Four particles of charge −1 and three of charge 2 in a parabolic dot, at coupling 0.01

In the 3D continuum and in oscillator units, H = Σ (pᵢ² + rᵢ²)/2 + 0.01Σ qᵢqⱼ/rᵢⱼ, with each pair counted once, q = −1 for four particles and q = 2 for three, and no exchange symmetry imposed. Bound the lowest energy E.

Final and intermediate bounds are rounded outwards (lower ones down, upper ones up). Gaps come from the printed numbers.

1. Hall and Post's identity. Σ pᵢ² = ((Σ pᵢ)² + Σ (pᵢ − pⱼ)²)/7, and the same holds for positions. A pair has r = rᵢⱼ, −i∇ = (pᵢ − pⱼ)/2 and g = (7/2)qᵢqⱼ times the coupling. H is the centre of mass, at 3/2, plus 2/7 of a sum over pairs of h = −∇² + r²/4 + g/r, with g = 0.035 for six −− pairs, 0.14 for three ++ pairs and −0.07 for twelve +− pairs. Replacing each h by its lowest level bounds E from below. That is an s level, so only s levels count here. At g = 0 the first two are 3/2 and 7/2. In the first, ⟨1/r⟩ = √(2/π), which is between 0.79788 and 0.79789, ⟨r⟩ is twice that, and 1/r has the variance 1 − 2/π < 0.3634.

2. Shared kinetic energy and Bazley. An attraction can take a share t of the kinetic energy, which makes a hydrogen atom at −g²/(4t) and leaves an oscillator scaled by √(1 − t). By Cauchy–Schwarz, a repulsion lifts the lowest level by at least g/⟨r⟩, up to the next s level (Bazley).
g = 0.035: h ≥ 1.5 + min(0.035/(2·0.79789), 2) ≥ 1.5219328
g = 0.14: h ≥ 1.5 + min(0.14/(2·0.79789), 2) ≥ 1.5877313
g = −0.07: h ≥ 1.5·√0.96 − 0.07²/(4·0.04) ≥ 1.4390688
So E ≥ 3/2 + (12/7)·1.5219328 + (6/7)·1.5877313 + (24/7)·1.4390688 ≥ 10.403890.

3. Temple's inequality. In the ground state at g = 0, h has the mean 3/2 + g√(2/π) and the variance g²(1 − 2/π). If the mean is below the second s level, the lowest is at least mean − variance/(second − mean). A repulsion only raises levels, and for an attraction, Weyl's inequality bounds the second s level by the oscillator's second plus the atom's first.
g = 0.035: the second s level is at least 3.5, and the mean is between 1.5279259 and 1.5279260, so h ≥ 1.5279259 − 0.3634·0.035²/(3.5 − 1.5279260) ≥ 1.5277001.
g = 0.14: the second s level is at least 3.5, and the mean is between 1.6117038 and 1.6117039, so h ≥ 1.6117038 − 0.3634·0.14²/(3.5 − 1.6117039) ≥ 1.6079318.
g = −0.07: the second s level is at least 3.5·√0.974 − 0.07²/(4·0.026) ≥ 3.407, and the mean is between 1.4441480 and 1.4441481, so h ≥ 1.4441480 − 0.3634·0.07²/(3.407 − 1.4441481) ≥ 1.4432408.
So E ≥ 3/2 + (12/7)·1.5277001 + (6/7)·1.6079318 + (24/7)·1.4432408 ≥ 10.445395.

4. A squeezed Gaussian. Any state's mean energy bounds E from above. Take the ground state without charges, and multiply the variance of each relative (Jacobi) mode by some u, which makes its energy 0.75(u + 1/u). A pair whose variance is multiplied by s has ⟨1/r⟩ = √(2/π)/√s. A like pair has its group's factor. The variance of a +− pair comes from each particle's offset from its group's centre, with the share (n − 1)/(2n) for a group of n, and the rest from the centres' separation. Take u = 0.997 for the three modes within the negative charges, 1.005 for the two modes within the positive charges and 0.98 for the motion of one sign against the other. A +− pair's variance is then multiplied by (3/8)·0.997 + (1/3)·1.005 + (7/24)·0.98 = 23873/24000.
The relative oscillators give 0.75·(3·(0.997 + 1/0.997) + 2·(1.005 + 1/1.005) + 0.98 + 1/0.98) ≤ 9.0003638, and the charges 0.01·√(2/π)·(6/√0.997 + 12/√1.005 − 24/√(23873/24000)) ≤ −0.0485482. So E ≤ 3/2 + 9.0003638 − 0.0485482 ≤ 10.451816.

Result: 10.445395 ≤ E ≤ 10.451816. Relative to the attraction in the free ground state, 12·0.02·√(2/π) ≈ 0.191, the gaps are 25.1% (shared kinetic energy and Bazley) and 3.4% (Temple). So the charges lower the energy from 21/2.

Second case. H = Σ (pᵢ² + rᵢ²)/2 + 0.04Σ qᵢqⱼ/rᵢⱼ, with each pair counted once, q = −1 for four particles and q = 2 for three, and no exchange symmetry imposed.

1. Hall and Post's identity. H is the centre of mass, at 3/2, plus 2/7 of a sum over pairs of h = −∇² + r²/4 + g/r, with g = 0.14 for six −− pairs, 0.56 for three ++ pairs and −0.28 for twelve +− pairs.

2. Shared kinetic energy and Bazley.
g = 0.14: h ≥ 1.5 + min(0.14/(2·0.79789), 2) ≥ 1.58773
g = 0.56: h ≥ 1.5 + min(0.56/(2·0.79789), 2) ≥ 1.85092
g = −0.28: h ≥ 1.5·√0.85 − 0.28²/(4·0.15) ≥ 1.25226
So E ≥ 3/2 + (12/7)·1.58773 + (6/7)·1.85092 + (24/7)·1.25226 ≥ 10.1017.

3. Temple's inequality.
g = 0.14: the second s level is at least 3.5, and the mean is between 1.61170 and 1.61171, so h ≥ 1.61170 − 0.3634·0.14²/(3.5 − 1.61171) ≥ 1.60792.
g = 0.56: the second s level is at least 3.5, and the mean is between 1.94681 and 1.94682, so h ≥ 1.94681 − 0.3634·0.56²/(3.5 − 1.94682) ≥ 1.87343.
g = −0.28: the second s level is at least 3.5·√0.9 − 0.28²/(4·0.1) ≥ 3.124, and the mean is between 1.27659 and 1.27660, so h ≥ 1.27659 − 0.3634·0.28²/(3.124 − 1.27660) ≥ 1.26116.
So E ≥ 3/2 + (12/7)·1.60792 + (6/7)·1.87343 + (24/7)·1.26116 ≥ 10.1862.

4. A squeezed Gaussian. Take u = 0.99 for the three modes within the negative charges, 1.02 for the two modes within the positive charges and 0.93 for the motion of one sign against the other. A +− pair's variance is then multiplied by (3/8)·0.99 + (1/3)·1.02 + (7/24)·0.93 = 0.9825.
The relative oscillators give 0.75·(3·(0.99 + 1/0.99) + 2·(1.02 + 1/1.02) + 0.93 + 1/0.93) ≤ 9.00477, and the charges 0.04·√(2/π)·(6/√0.99 + 12/√1.02 − 24/√0.9825) ≤ −0.20109. So E ≤ 3/2 + 9.00477 − 0.20109 ≤ 10.3037.

Result: 10.1862 ≤ E ≤ 10.3037. Relative to the attraction in the free ground state, 12·0.08·√(2/π) ≈ 0.766, the gaps are 26.4% (shared kinetic energy and Bazley) and 15.3% (Temple). So the charges lower the energy from 21/2.

Third case. H = Σ (pᵢ² + rᵢ²)/2 + 0.07Σ qᵢqⱼ/rᵢⱼ, with each pair counted once, q = −1 for four particles and q = 2 for three, and no exchange symmetry imposed.

1. Hall and Post's identity. H is the centre of mass, at 3/2, plus 2/7 of a sum over pairs of h = −∇² + r²/4 + g/r, with g = 0.245 for six −− pairs, 0.98 for three ++ pairs and −0.49 for twelve +− pairs.

2. Shared kinetic energy and Bazley.
g = 0.245: h ≥ 1.5 + min(0.245/(2·0.79789), 2) ≥ 1.65352
g = 0.98: h ≥ 1.5 + min(0.98/(2·0.79789), 2) ≥ 2.11411
g = −0.49: h ≥ 1.5·√0.74 − 0.49²/(4·0.26) ≥ 1.05948
So E ≥ 3/2 + (12/7)·1.65352 + (6/7)·2.11411 + (24/7)·1.05948 ≥ 9.7792.

3. Temple's inequality.
g = 0.245: the second s level is at least 3.5, and the mean is between 1.69548 and 1.69549, so h ≥ 1.69548 − 0.3634·0.245²/(3.5 − 1.69549) ≥ 1.68339.
g = 0.98: the second s level is at least 3.5, and the mean is between 2.28192 and 2.28193, so h ≥ 2.28192 − 0.3634·0.98²/(3.5 − 2.28193) ≥ 1.99539, and step 2's value stays.
g = −0.49: the second s level is at least 3.5·√0.82 − 0.49²/(4·0.18) ≥ 2.835, and the mean is between 1.10903 and 1.10904, so h ≥ 1.10903 − 0.3634·0.49²/(2.835 − 1.10904) ≥ 1.05847, and step 2's value stays.
So E ≥ 3/2 + (12/7)·1.68339 + (6/7)·2.11411 + (24/7)·1.05948 ≥ 9.8304.

4. A squeezed Gaussian. Take u = 0.98 for the three modes within the negative charges, 1.03 for the two modes within the positive charges and 0.9 for the motion of one sign against the other. A +− pair's variance is then multiplied by (3/8)·0.98 + (1/3)·1.03 + (7/24)·0.9 = 73/75.
The relative oscillators give 0.75·(3·(0.98 + 1/0.98) + 2·(1.03 + 1/1.03) + 0.9 + 1/0.9) ≤ 9.01057, and the charges 0.07·√(2/π)·(6/√0.98 + 12/√1.03 − 24/√(73/75)) ≤ −0.35978. So E ≤ 3/2 + 9.01057 − 0.35978 ≤ 10.1508.

Result: 9.8304 ≤ E ≤ 10.1508. Relative to the attraction in the free ground state, 12·0.14·√(2/π) ≈ 1.34, the gaps are 27.7% (shared kinetic energy and Bazley) and 23.9% (Temple). So the charges lower the energy from 21/2.